# Bounds from the two-particle reduced Hamiltonian: one C–C π bond and one C–S σ bond of the molecule C=C1OS1

The molecule C₂H₂OS (SMILES C=C1OS1, with its heavy atoms numbered from the left). Bond lengths in Å: C1–C2 1.30; C2–S 1.72. We keep 4 electrons in 4 localized RHF/6-31G orbitals, and freeze the other 34. Filled in the mean field: 1 = σ(C2–S), 2 = π(C1–C2). Empty: 3 = π*(C1–C2), 4 = σ*(C2–S).

H = Σ h_pq E_pq + ½ Σ (pq|rs) (E_pq E_rs − δ_qr E_ps), where E_pq = a†_p↑ a_q↑ + a†_p↓ a_q↓. It is defined by these rounded integrals, in units of 10 millihartree, with h_pq = h_qp and (pq|rs) = (qp|rs) = (rs|pq). Any others are zero.
h11 = −198, h22 = −158, h33 = −128, h44 = −130, h14 = −23, h23 = 19
(11|11) = 58, (11|22) = 34, (11|33) = 36, (11|44) = 51, (22|22) = 47, (22|33) = 47, (22|44) = 35, (33|33) = 49, (33|44) = 38, (44|44) = 51
(12|12) = 1, (13|13) = 2, (14|14) = 13, (23|23) = 14, (24|24) = 1, (34|34) = 2
(11|14) = 4, (11|23) = −10, (22|14) = 10, (33|14) = 11, (33|23) = −2, (44|14) = 7, (44|23) = −10
(12|13) = −1, (12|24) = 1, (12|34) = −1, (13|24) = −1, (13|34) = 2, (14|23) = −4, (24|34) = −1

Proved bounds are rounded outwards, and the gaps between them come from the printed numbers. Means, estimates and other approximate numbers below are rounded one at a time, so a list of them can miss its exact total in the last digit, and one that shows as zero may just be small. The bounds and gains that are used to compare choices come from unrounded coefficients, so a proof with rounded ones can differ from them. Choices that are combined are tuned again together, so their gains do not simply add.

The aim is to bound the lowest energy E of 4 electrons from below, with a proof that diagonalizes only a two-particle matrix.

## A trial state

H is small enough to diagonalize numerically, so we use the ground state and its energy to choose a short trial state, allowing up to nine configurations and 36 determinants in all. For an upper bound, mix these configurations, where |2200⟩ means a†_1↑ a†_1↓ a†_2↑ a†_2↓ acting on the vacuum, and so on:
φ1 = |2200⟩
φ2 = |2020⟩
φ3 = |0202⟩
φ4 = |↑↑↓↓⟩ − 2|↑↓↑↓⟩ + |↑↓↓↑⟩ + |↓↑↑↓⟩ − 2|↓↑↓↑⟩ + |↓↓↑↑⟩
The determinant |2200⟩ has the energy −2·198 − 2·158 + 58 + 47 + 4·34 − 2·1 = −473. By the Slater–Condon rules, the lower triangle of ⟨φi|H + 473|φj⟩ is
φ1: 0
φ2: 14, 68
φ3: 13, 0, 133
φ4: −24, −18, −18, 1344
Take ψ = 100 φ1 − 19 φ2 − 9 φ3 + φ4. Then ⟨ψ|H + 473|ψ⟩ = −43727 and ⟨ψ|ψ⟩ = 10454, so E ≤ −473 − 43727/10454 ≤ −477.18.

## Putting every pair in the lowest pair state

Each of N particles belongs to N − 1 pairs, so H is the sum over all pairs of M/(N − 1), where M = h(1) + h(2) + (N − 1) v(1, 2) is Coleman's reduced Hamiltonian for two particles, and v is the repulsion. If M's lowest eigenvalue is m, then M − m is a sum of projectors on pair states, each of which contributes the square of an operator that removes a pair. There are N(N − 1)/2 pairs, so E ≥ N m/2.

Write s12 for the singlet pair state of orbitals 1 and 2, t12 for their triplets, and so on. The diagonal of M is 2 h_pp + (N − 1)(pp|pp) for s_pp, and h_pp + h_qq + (N − 1)((pp|qq) ± (pq|pq)) for s_pq and t_pq. All eigenvalues below include the off-diagonal elements too, and were bounded in exact arithmetic.

With N = 4 electrons, the diagonal is
s11 −222, s12 −251, s13 −212, s14 −136, s22 −175, s23 −103, s24 −180, s33 −109, s34 −138, s44 −107
t12 −257, t13 −224, t14 −214, t23 −187, t24 −186, t34 −150
Its lowest singlet and triplet eigenvalues are at least −256.57 and −259.44, so E ≥ −2·259.44 = −518.88.

The same can be done with the 4 holes. The completely filled state has the energy −125. Holes repel each other as electrons do, and their one-particle matrix is minus the Fock matrix of that state, h′_pq = −h_pq − Σ_r (2 (pq|rr) − (pr|rq)):
h′11 = −86, h′22 = −105, h′33 = −145, h′44 = −153, h′14 = −27, h′23 = 21

With N = 4 holes, the diagonal is
s11 2, s12 −86, s13 −117, s14 −47, s22 −69, s23 −67, s24 −150, s33 −143, s34 −178, s44 −153
t12 −92, t13 −129, t14 −125, t23 −151, t24 −156, t34 −190
Its lowest singlet and triplet eigenvalues are at least −184.41 and −191.89, so E ≥ −125 − 2·191.89 = −508.78.

Holes do better, so go on with holes. The bound is still about 31.6 below the upper bound.

## Limits on how the pairs can be distributed

From now on let s12 and t12 also stand for the mean numbers of hole pairs in those states, and n1 for the mean number of holes in orbital 1. Counting pairs gives 3 n1 = 2 s11 + Σ_q (s1q + t1q), over q ≠ 1. The bound lets all 6 pairs sit in one state, which fermions can't do. None of these quantities can be negative:
- 3 − Σ s, summed over all singlet states, which is half the excess of the total spin squared over its least value.
- 1 − n_p + s_pp, 2 − n_p − n_q + 2 s_pq and 6 − 3 n_p − 3 n_q + 2 t_pq, from squaring the operators that add a pair of holes (the D condition).
- n_p − 2 s_pp, n_p + s_pq − t_pq and 3 n_p − 3 s_pq − t_pq, from squaring the operators that flip a spin in p, or move a particle from p to q without or with a spin matrix (the G condition).
Subtracting any positive multiples of them from H only lowers it, and changes only the diagonal of M and a constant. Subtracting x s_pq or x t_pq lowers that element by 3x, and subtracting x n_p lowers each element by x for each of its particles in p.

Optimizing all 45 quantities together shows that they could raise the bound to about −489.16 (computed, not proved), and we look for a short proof that comes close to that. We add a few quantities at a time, and stop when the rest would close little of the gap to the upper bound.

## Round 1

The bound so far would be reached by about these numbers of pairs, after sharing out any under 0.1 among the rest:
t24 = 0.18, t34 = 5.82
They imply n ≈ (0.00, 0.06, 1.94, 2.00), against (0.02, 0.07, 1.93, 1.98) in ψ. By itself a quantity can help only if it is negative for these numbers, and it can be used most heavily if it is nearly zero in ψ. Each table has a selection of the quantities not yet subtracted. Of those that are clearly negative, it has up to seven that are most negative compared with their effect on M, and any with Σ s. Of those that are clearly positive, it has the one that is smallest in ψ. The last column is what each quantity would add alone, with the best multiples (computed, not proved).

| quantity | for these numbers | in ψ | gain |
| --- | --- | --- | --- |
| 3 − Σ s | 3.00 | 0.00 | 0.0 |
| 1 − n3 + s33 | −0.94 | 0.03 | 13.6 |
| 1 − n4 + s44 | −1.00 | 0.01 | 14.2 |
| 2 − n2 − n4 + 2 s24 | −0.06 | 0.02 | 0.3 |
| n2 + s24 − t24 | −0.12 | 0.00 | 0.5 |
| 2 − n3 − n4 + 2 s34 | −1.94 | 0.00 | 2.6 |
| n3 + s34 − t34 | −3.88 | 0.02 | 5.1 |
| n4 + s34 − t34 | −3.82 | 0.07 | 5.0 |

Optimizing these together, and leaving out those that add little, leads us to subtract
6(1 − n3 + s33) + 9(1 − n4 + s44) + 1.3(n3 + s34 − t34)

This leaves the constant 15 to pay, and the diagonal of M becomes
s11 2, s12 −86, s13 −112.3, s14 −38, s22 −69, s23 −62.3, s24 −141, s33 −151.6, s34 −168.2, s44 −162
t12 −92, t13 −124.3, t14 −116, t23 −146.3, t24 −147, t34 −172.4
Its lowest singlet and triplet eigenvalues are at least −174.86 and −174.82, so E ≥ −125 − 2·174.86 − 15 = −489.72.

## Where the slack is

As we saw, all the quantities together give about −489.16. They only change the diagonal of M. The full D, Q and G conditions, whose squares also mix different orbitals, would give about −477.45 with the same limit on the spin (both computed, not proved).

The lower bound is at most 12.54 below the upper bound. Evaluating each nonnegative part in ψ shows where that slack lies.

| part | slack |
| --- | --- |
| 6(1 − n3 + s33) | 0.21 |
| 9(1 − n4 + s44) | 0.07 |
| 1.3(n3 + s34 − t34) | 0.02 |
| the pairs above the lowest eigenvalue of M | 12.24 |

## Result

So −489.72 ≤ E ≤ −477.18 is proved for this Hamiltonian. The window is 12.54 wide (about 125 millihartree). Diagonalizing in floating point gives E ≈ −477.31, which isn't part of the proof.